Two-dimensional H₂⁺ at a bond length of 0.5 in a trap: finding a lower bound with a short, complete proof

An electron moves in the xz plane around two fixed nuclei on the z axis: A, of charge 1, at z = −0.25, and B, of charge 1, at z = 0.25. Its distances are a from A, b from B and r from the origin. A harmonic trap of frequency 4 is centred on the origin. E is the ground-state energy. In atomic units, without the constant Coulomb energy between A and B,
  H = −∇²/2 + V, with V = −1/a − 1/b + 8r².
A large variational calculation gives E ≈ −3.46049 (computed). The task is to prove a lower bound without a basis set.

Use the elliptic coordinates λ = 2(a + b) and μ = 2(a − b), and let p = λ² − μ², so that λ ≥ 1, −1 ≤ μ ≤ 1 and V = (−1 + λ² + μ²)/2 − 8λ/p. The lowest state is unique and has no nodes, so it is a function of λ and μ that is even in μ. With Δ = ∇²,
  |∇λ|² = 16(λ² − 1)/p, |∇μ|² = 16(1 − μ²)/p, ∇λ·∇μ = 0, Δλ = 16λ/p, Δμ = −16μ/p.

The local energy of φ = exp(−S) is
  W = Hφ/φ = V + ΔS/2 − |∇S|²/2.
For any state ψ of this form, integration by parts gives ⟨ψ|H − W|ψ⟩ = ∫|∇ψ − ψ∇φ/φ|²/2 ≥ 0, so E ≥ inf W (Barta's inequality). Here S must be finite inside the region. It may have cusps, but no kink across a line, which would add a delta function to W. To be checked by hand, the proof must be short, so allow at most 30 terms in the numerator of W minus a constant, as one fraction in λ and μ. Limits are for ε → 0⁺. Proved bounds are rounded outwards.

A beam search adds simple terms to S one at a time, within that limit, with constants sized from the variational calculation. At each step it keeps up to three forms of S, judged by their gap to the computed E and the length of the numerator, and in all it tries about 200. The steps below retrace the start of the winning form, and show in hindsight that all but the last fall short of the final bound. Each new term is compared with others that are picked afterwards, from those that do clearly worse, or from the best few of those that are too long for the search.

Start with S = αλ, for which
  W = −8α²(λ² − 1)/p + (−1 + λ² + μ²)/2 + 8(α − 1)λ/p.
A search over simple configurations finds a few that bound inf W from above.
  At λ = 1, μ = 1 − ε (at B), εW tends to C₁ = 4α − 4, which must not be negative.
  At λ = 1.5, μ = 1 (on the axis, 0.13 from B), W is W₁ = −8α² + 48α/5 − 339/40.
So inf W ≤ W₁ + C₁ = −8α² + 68α/5 − 499/40 = −1339/200 − (20α − 17)²/50. Whatever the coefficients, that is at most −6.6.

Some candidates for a term βf, with all the coefficients optimized (computed):
  f | terms in the numerator | best β | inf W
  1/(3 + λ + μ) + 1/(3 + λ − μ) | 48 | −4.2 | −6.8
  μ² | 6 | −0.13 | −4.3
  μ²/λ² | 11 | no gain (meaning under about 1% of what is left to gain)
  ln(2 − μ²) | 14 | 0.16 | −4.9
The winning form has f = μ², for which Δf = 32(1 − 2μ²)/p, so that S = αλ + βμ² and
  W = 16β(1 − μ²)/p − 8α²(λ² − 1)/p + (−1 + λ² + μ²)/2 + 8(α − 1)λ/p − 16βμ²/p − 32β²μ²(1 − μ²)/p.
A search over simple configurations finds a few that bound inf W from above.
  At λ = 1.5, μ = 1 (on the axis, 0.13 from B), W is W₁ = −8α² + 48α/5 − 64β/5 − 339/40.
  At λ = 1, μ = 0 (between A and B, in the midplane), W is W₂ = 8α + 16β − 8.
  At λ = 1.5, μ = 0 (in the midplane), W is W₃ = −40α²/9 + 16α/3 + 64β/9 − 113/24.
So inf W ≤ 15W₁/32 + W₂/4 + 9W₃/32 = −5α² + 8α − 467/64 = −1311/320 − (5α − 4)²/5. Whatever the coefficients, that is at most −4.09.

Some candidates for a term γf, with all the coefficients optimized (computed):
  f | terms in the numerator | best γ | inf W
  ln(3 + λ) | 13 | −2.7 | −3.64
  μ²/λ² | 13 | 0.018 | −4.19
  1/(3 + λ + μ) + 1/(3 + λ − μ) | 49 | 1.0 | −4.03
  μ⁴/λ² | 15 | 0.0012 | −4.26
The winning form has f = ln(3 + λ), for which Δf = (16λ/(3 + λ) − 16(λ² − 1)/(3 + λ)²)/p, so that S = αλ + βμ² + γ ln(3 + λ).
The winning form has one more term, ln(λ), which raises inf W to about −3.544 (computed). But no short proof is found beyond this step, so stop here.
This step's optimum has α ≈ 1.45, β ≈ −0.114 and γ ≈ −2.71. To leave room to round the coefficients, aim for E ≥ −3.66. No short proof of that is found, so settle for E ≥ −3.7.

Round the coefficients to fractions one at a time, optimizing the rest again. Repeat with larger denominators, and keep the shortest proof found. With S = 1.525λ − 0.115μ² − 3 ln(3 + λ),
  p(V + 3.7) = −8λ + 3.2λ² + 0.5λ⁴ − 3.2μ² − 0.5μ⁴
  pΔS/2 = 12.2λ − 24λ/(3 + λ) + 24(λ² − 1)/(3 + λ)² + 3.68μ² − 1.84
  p|∇S|²/2 = 8(1.525 − 3/(3 + λ))²(λ² − 1) + 0.4232μ²(1 − μ²)
The variables separate, as p(W + 3.7) = F + G with
  F = 4.2λ + 3.2λ² + 0.5λ⁴ − 24λ/(3 + λ) + 24(λ² − 1)/(3 + λ)² − 8(1.525 − 3/(3 + λ))²(λ² − 1)
  G = −1.84 + 0.0568μ² − 0.0768μ⁴
Numerically, F is lowest near λ = 1.00, at 1.900, and G near μ = 1.00, at −1.860. As p > 0, it is enough to prove F ≥ 1.88 and G ≥ −1.88.
Clearing the denominators of F,
  N = 200(3 + λ)²(F − 1.88) = −4215 − 1410λ + 10176λ² − 3006λ³ − 2181λ⁴ + 600λ⁵ + 100λ⁶
Put λ = 1 + v, with v ≥ 0. Then
  N = 64 + 4800v − 4428v² − 3730v³ + 2319v⁴ + 1200v⁵ + 100v⁶
Rounding each coefficient down gives N ≥ 4Q, where
  Q = 16 + 1200v − 1125v² − 950v³ + 575v⁴ + 300v⁵ + 25v⁶
    Its terms come closest to cancelling near v = 1, so try simple squares, including some that are small there, and choose among them by linear programming:
    = 5v(1 − v)²(168 + 109v + 5v³) + 350v(1 − v²)² + 16 + 10v + 10v² + 5v⁴
Clearing the denominators of G,
  M = 1250(1.88 + G) = 50 + 71μ² − 96μ⁴
Using the symmetry, take 0 ≤ μ ≤ 1. Then
  M = 50(1 − μ²)² + 171μ²(1 − μ²) + 25μ⁴
In the final forms, every term is a product of squares and of factors that are nonnegative in the allowed ranges, so W ≥ −3.7 everywhere, and E ≥ −3.7.